Bound states of a network with eight attractive vertices and three leads

The wires are AF, EF, GH, IJ, JK of length 1; AB, BC, BD, CH, DE, DG, GI of length 2. Half-infinite leads start at H, J and K. A continuous ψ has the energy ∫ψ′² + Σαψ(vertex)², with α = −3/2 at G and K; α = −1 at A, D, E and I; α = −1/2 at C and F; α = 0 at B, H and J. Count the levels λ = −κ² below the continuum, and bound them.

Bounds on λ and κ are rounded outwards (lower ones down, upper ones up), and for the supersolution κ coth κℓ is rounded down and κ/sinh κℓ up. Percentages and factors come from the printed bounds, and are rounded up.

For given vertex values, named after the vertices, the least energy is approached with ψ linear on the wires and nearly constant on the leads:

A²/2 + 3B²/2 + C²/2 + D²/2 + E²/2 + 3F²/2 + G²/2 + 3H²/2 + I²/2 + 2J² − K²/2 − AB − 2AF − BC − BD − CH − DE − DG − 2EF − 2GH − GI − 2IJ − 2JK
= −(1/2)(K + 2J)² + 4(J − I/4)² + (1/4)(I − 2G)² + (1/2)(A − B − 2F)² + (1/2)(C − B − H)² + (1/2)(E − D − 2F)² − (5/2)(F + 2B/5 + 2D/5)² + (9/10)(B − D/9 − 5H/9)² + (7/18)(D − 9G/7 − H/7)² − (8/7)(G + 15H/16)² + (55/32)H².

With three negative squares, there are exactly three negative levels.

Cutting every wire at its midpoint lowers all levels, and forcing ψ = 0 at a vertex's neighbours raises the lowest. Either way, each attractive vertex is left at the centre of a star, whose κ solves one equation.

vertex | cut star | pinned star
A, E, I | κ[tanh(κ/2) + tanh(κ)] = 1, κ ≤ 0.888 | unbound: Σ1/ℓ = 3/2 ≥ 1
C | κ[2 tanh(κ)] = 1/2, κ ≤ 0.522 | unbound: Σ1/ℓ = 1 ≥ 1/2
D | κ[3 tanh(κ)] = 1, κ ≤ 0.612 | unbound: Σ1/ℓ = 3/2 ≥ 1
F | κ[2 tanh(κ/2)] = 1/2, κ ≤ 0.723 | unbound: Σ1/ℓ = 2 ≥ 1/2
G | κ[tanh(κ/2) + 2 tanh(κ)] = 3/2, κ ≤ 0.845 | unbound: Σ1/ℓ = 2 ≥ 3/2
K | κ[1 + tanh(κ/2)] = 3/2, κ ≤ 1.021 | κ[1 + coth(κ)] = 3/2, κ ≥ 0.437

So −1.05 ≤ λ₁ ≤ −0.190.

For given vertex values, the least energy plus κ²∫ψ² is a quadratic form. Its matrix Q has the diagonal α + κ×(leads) + Σκ coth κℓ and the off-diagonals −κ/sinh κℓ. At κ = 0.75, (κ coth κℓ, κ/sinh κℓ) is (1.180, 0.913) for ℓ = 1; (0.828, 0.353) for ℓ = 2. Rounded down and applied to (47, 10, 5, 18, 50, 48, 14, 6, 19, 15, 32), Q gives

A: 1.008×47 − 0.353×10 − 0.913×48 = 0.022
B: 2.484×10 − 0.353×(47 + 5 + 18) = 0.13
C: 1.156×5 − 0.353×(10 + 6) = 0.132
D: 1.484×18 − 0.353×(10 + 50 + 14) = 0.59
E: 1.008×50 − 0.353×18 − 0.913×48 = 0.222
F: 1.860×48 − 0.913×(47 + 50) = 0.719
G: 1.336×14 − 0.353×(18 + 19) − 0.913×6 = 0.165
H: 2.758×6 − 0.353×5 − 0.913×14 = 2.001
I: 1.008×19 − 0.353×14 − 0.913×15 = 0.515
J: 3.110×15 − 0.913×(19 + 32) = 0.087
K: 0.430×32 − 0.913×15 = 0.065

Such a positive vector with no negative row (a supersolution) makes Q positive semidefinite, so λ₁ ≥ −0.5625. In general Q has one negative pivot for each level below −κ². Take the pivots from A to K.

At κ = 0.743 they are 1.00, 2.34, 1.09, 1.41, 0.912, 0.031, 0.886, 1.51, 0.756, 1.99, 0.0020, and at 0.742 the negative one is K's −0.017, so −0.5521 ≤ λ₁ ≤ −0.5505.
At κ = 0.728 they are 0.982, 2.30, 1.07, 1.38, 0.889, −0.043, 1.48, 2.10, 0.875, 2.11, 6.0×10⁻⁵, and at 0.727 the negative ones are F's −0.048 and K's −0.0030, so −0.5300 ≤ λ₂ ≤ −0.5285.
At κ = 0.488 they are 0.728, 1.70, 0.691, 0.823, 0.504, −2.04, 0.703, 0.633, −0.079, 14.3, 0.0014, and at 0.487 the negative ones are F's −2.1, I's −0.092 and K's −0.0082, so −0.23815 ≤ λ₃ ≤ −0.23716.

Against those upper bounds, κ² of the deepest cut stars overstates the binding energies by at most 90%, 50% and a factor of 3.4, and the supersolution, with κ set just above the numerical ground state's, overstates the first by at most 2.2%.

With R the inverse of the zero-energy form's matrix, changing one α by −1/Rᵥᵥ makes that form singular, and a level passes through zero.

vertex | α | Rᵥᵥ | the count becomes
A | −1 | 18/11 | 4 for α < −29/18 ≈ −1.61
B | 0 | 68/55 | 4 for α < −55/68 ≈ −0.809
C | −1/2 | 238/55 | 4 for α < −87/119 ≈ −0.731
D | −1 | 98/55 | 4 for α < −153/98 ≈ −1.56
E | −1 | 72/55 | 4 for α < −127/72 ≈ −1.76
F | −1/2 | 2/55 | 4 for α < −28
G | −3/2 | −4/11 | 2 for α ≥ 5/4
H | 0 | 32/55 | 4 for α < −55/32 ≈ −1.72
I | −1 | 28/11 | 4 for α < −39/28 ≈ −1.39
J | 0 | 9/22 | 4 for α < −22/9 ≈ −2.44
K | −3/2 | −4/11 | 2 for α ≥ 5/4